A four-state model of the quadrupole moment Θ_xx of trans-cinnamaldehyde, bounded by hand

trans-Cinnamaldehyde, C₉H₈O, has the SMILES O=C/C=C/c1ccccc1, whose order numbers its heavy atoms. It is held planar, with these (y, z) in Å: O1 (−0.42, 4.70), C2 (0.26, 3.69), C3 (−0.28, 2.33), C4 (0.54, 1.26), C5 (0.19, −0.16), C6 (1.22, −1.12), C7 (0.93, −2.48), C8 (−0.40, −2.91), C9 (−1.44, −1.97), C10 (−1.15, −0.61). Hydrogens lie on the outer bisectors, with C–H = 1.09 Å. Take the Coulomb Hamiltonian Ĥ of 6 of its 10 valence π electrons (64 electrons in all are frozen) in 8 orbitals: π₃² π₄² π₅² of Hartree–Fock (RHF) in 6-31G, and the 5 virtual π combinations closest to the STO-3G space. A is the quadrupole moment Θ_xx, ½Σq(3x² − r²) over all charges q, about the centre of nuclear charge (in ea₀²).

Keep only the RHF determinant Φ and the normalized parts π₄² → π₇² of ĤΦ, π₃ → π₆ of AΦ and π₄ π₅ → π₇ π₈ of ĤΦ. In that order, rounding defines a finite model. With rows separated by semicolons, the energy above Φ's, in 0.01 Eh, is
H = [0, 8, 0, 6; 8, 66, 0, 1; 0, 0, 40, 0; 6, 1, 0, 77],
and A = 0.346 + 0.1B, with
B = [0, 0, 82, 0; 0, 20, 0, 0; 82, 0, 16, 0; 0, 0, 0, 70].
Enclose ⟨B⟩ in the lowest eigenvector ψ of H, whose eigenvalue is E₀. Bounds are rounded outwards.

The bounds on s² and 2sΔ, and the second proof's energy U, are rounded up before they are used. Widths and the percentage come from the printed numbers.

Without its first row and column, H has Gershgorin discs that start at 66 − 1 = 65, 40 and 77 − 1 = 76. By interlacing, its second eigenvalue is at least β = 40. The discs of B give −82 ≤ B ≤ 98. A trial vector with mean energy U and variance σ² is within an angle of ψ whose sine s obeys s² ≤ σ²/(σ² + (β − U)²). If B has mean b and variance Δ² in it, splitting ψ along and across it gives b − 2sΔ − s²(b + 82) ≤ ⟨B⟩ ≤ b + 2sΔ + s²(98 − b).

Φ itself has U = b = 0, σ² = 8² + 6² = 100 and Δ² = 82² = 6724. So s² ≤ 100/(100 + 40²) ≈ 0.0589, 2sΔ ≤ 39.9, and ⟨B⟩ lies in [−45, 46].

First-order perturbation theory gives (1, −8/66, 0/40, −6/77), and 20 times that rounds to v = (20, −2, 0, −2). Then v·v = 408, Hv = (−28, 26, 0, −36) and Bv = (0, −40, 1640, −140), so U = −540/408 ≈ −1.32353, σ² = 2756/408 − U² ≈ 5.0032, b = 360/408 ≈ 0.882 and Δ² = 2710800/408 − b² ≈ 6643. So s² ≤ 5.0032/(5.0032 + 41.324²) ≈ 0.00293, 2sΔ ≤ 8.83, and ⟨B⟩ lies in [−9, 10].

Correcting each entry but the first by its residual over H_ii − U gives (20, −2 − 23.4/67.3, 0/41.3, −2 + 38.6/78.3), and 5 times that rounds to v = (100, −12, 0, −8). Then v·v = 10208, Hv = (−144, 0, 0, −28) and Bv = (0, −240, 8200, −560), so U = −14176/10208 ≈ −1.388715, σ² = 21520/10208 − U² ≈ 0.17962, b = 7360/10208 ≈ 0.721 and Δ² = 67611200/10208 − b² ≈ 6623. So s² ≤ 0.17962/(0.17962 + 41.389²) ≈ 0.000105, 2sΔ ≤ 1.67, and ⟨B⟩ lies in [−1.0, 2.5].

A second proof needs no gap. If H + λB − L is positive, its mean in ψ gives λ⟨B⟩ ≥ L − E₀ ≥ L − U, with U = −1.3887 from the last v. Each L is just under the lowest eigenvalue of H + λB, found numerically, at the best of 12 round λ of each sign. For λ = 0.005 and L = −1.3918 that matrix is [1.3918, 8, 0.41, 6; 8, 67.4918, 0, 1; 0.41, 0, 41.4718, 0; 6, 1, 0, 78.7418]. Eliminating from the last row up, exactly but shown rounded, leaves [0.93461, 7.9238, 0.41; 7.9238, 67.4791, 0; 0.41, 0, 41.4718], then [0.93056, 7.9238; 7.9238, 67.4791], and finally 0.93056 − 7.9238²/67.4791 ≈ 0.0001. All pivots are positive, so ⟨B⟩ ≥ (−1.3918 + 1.3887)/0.005 = −0.62.

For λ = −0.005 and L = −1.3984 that matrix is [1.3984, 8, −0.41, 6; 8, 67.2984, 0, 1; −0.41, 0, 41.3184, 0; 6, 1, 0, 78.0484]. Eliminating from the last row up, exactly but shown rounded, leaves [0.93715, 7.92312, −0.41; 7.92312, 67.28559, 0; −0.41, 0, 41.3184], then [0.93308, 7.92312; 7.92312, 67.28559], and finally 0.93308 − 7.92312²/67.28559 ≈ 0.0001. All pivots are positive, so ⟨B⟩ ≤ (−1.3984 + 1.3887)/(−0.005) = 1.94.

The second proof's interval is 1.4 times narrower than the first proof's best. Together they put ⟨B⟩ in [−0.62, 1.94], and this model's ⟨A⟩ in [0.284, 0.54] ea₀². Diagonalization (uncertified) gives E₀ = −1.3910, a second eigenvalue of 40.0 against β = 40, and ⟨B⟩ = 0.658, of whose size the width is 389%. With all ¹A′ states of these orbitals, ⟨A⟩ would be 0.26; the bounds cover neither the truncation nor the rounding.